Rydberg blockade on a 21-site patch of the maple-leaf lattice, at detuning Δ = 2

21 atoms sit on a triangular grid of spacing 1 (dots are empty):
 .   .   1   .   .   .
   .   .   2   .   3
 .   4   5   6   7   8
   9  10  11   .  12
 .   .  13  14   .   .
  15  16  17  18   .
19  20  21   .   .   .
A radius of 1.9 blockades 63 pairs. No such pair may be doubly excited. In units of half the Rabi frequency, H = −Σ σˣᵢ − Δk on the allowed configurations, where k counts excited atoms and Δ = 2. Bound the lowest energy E₀.

Bounds, including those on Hψ/ψ, ⟨k⟩ and the cliques' levels, are rounded outwards (lower ones down, upper ones up). Widths come from the printed bounds.

Keeping the blockade only inside the cliques {1,2}, {3,7,8,12}, {4,5,9}, {6,10,11,14}, {13,17,18,21}, {15,16,19,20} enlarges the space, which can only lower the energy. Each clique is then a superatom whose drive grows as √size, with lowest level −(2 + √(4 + 4×4))/2 > −3.237, −(2 + √(4 + 4×3))/2 = −3 and −(2 + √(4 + 4×2))/2 > −2.733, so E₀ ≥ −4×3.237 − 3 − 2.733 = −18.681.

Off-diagonal elements are ≤ 0, so E₀ ≥ min Hψ/ψ for any ψ > 0 (Barta). The N(k) configurations with k excitations leave at most F(k) atoms free to be excited. Take ψ = 0.81ᵏ. Then Hψ/ψ (last column) is lowest for an excited set that leaves the most free:
k | N | such a set | its free atoms | F | −k/0.81 − 2k − 0.81F ≥
0 | 1 | {} | {1…21} | 21 | −17.01
1 | 21 | {1} | {3,4,6…21} | 18 | −17.82
2 | 147 | {1,4} | {3,6,7,8,12…21} | 14 | −17.81
3 | 429 | {1,4,8} | {6,13…21} | 10 | −17.81
4 | 532 | {1,4,6,8} | {13,15…21} | 8 | −19.42
5 | 254 | {1,4,6,8,18} | {15,16,19,20} | 4 | −19.42
6 | 34 | {1,3,4,14,19,21} | {} | 0 | −19.41
So this ψ gives E₀ ≥ −19.42. From above, ψ = 1.4ᵏ weights the rows by N×1.96ᵏ ≈ 1, 41.2, 565, 3230, 7851, 7347, 1928. The unrounded weights give ⟨k⟩ ≥ 4.320, so E₀ ≤ −(2 + 2/1.4)⟨k⟩ ≤ −14.81.

Now let ψ be any function of k. Barta gives E₀ ≥ −19.09 if every ratio r(k) = ψ(k+1)/ψ(k) has F(k)r(k) ≤ 19.09 − 2k − k/r(k−1). Rounding each down:
  r(0) = 19.09/21 → 0.909
  r(1) = (19.09 − 2 − 1/0.909)/18 → 0.8883
  r(2) = (19.09 − 4 − 2/0.8883)/14 → 0.917
  r(3) = (19.09 − 6 − 3/0.917)/10 → 0.9818
  r(4) = (19.09 − 8 − 4/0.9818)/8 → 0.8769
  r(5) = (19.09 − 10 − 5/0.8769)/4 → 0.847
and finally 19.09 − 12 − 6/0.847 ≈ 0.0062 ≥ 0. This is a tridiagonal eigenproblem with squared off-diagonals (k+1)F(k) = 21, 36, 42, 40, 40, 24. Rayleigh's upper bound replaces F(k) by its mean (k+1)N(k+1)/N(k), giving 21, 2²×147/21 ≈ 28.0, 3²×429/147 ≈ 26.3, 4²×532/429 ≈ 19.8, 5²×254/532 ≈ 11.9, 6²×34/254 ≈ 4.82.

Barta's and Rayleigh's bounds, each optimized separately, with parameters counted after symmetry and widths relative to the 4.0959 that driving provably gains below −12:
  ψ(k), from the two tridiagonal eigenvalues (6 parameters): [−19.0887, −14.9584], 101%
  a factor per excited atom (21 parameters, 0.1 s): [−18.1893, −15.9112], 56%
  × a function of k (26 parameters, 0.1 s): [−17.6460, −15.9237], 42%
  × a factor per free atom (44 parameters, 0.6 s): [−16.6081, −16.0682], 13%
  × pair factors at distance 2 in the blockade graph (119 parameters, 4 s): [−16.3558, −16.0804], 6.7%
  eigenvector (all 1418 configurations): [−16.0960, −16.0959]

Eigenvectors also give E₀ ≥ −14.9656 at Δ = 1.75 and −17.278 at 2.25. By concavity in Δ, the ground state's ⟨k⟩ lies between 4(16.0959 − 14.9656) = 4.5212 and 4(17.278 − 16.0959) = 4.7284.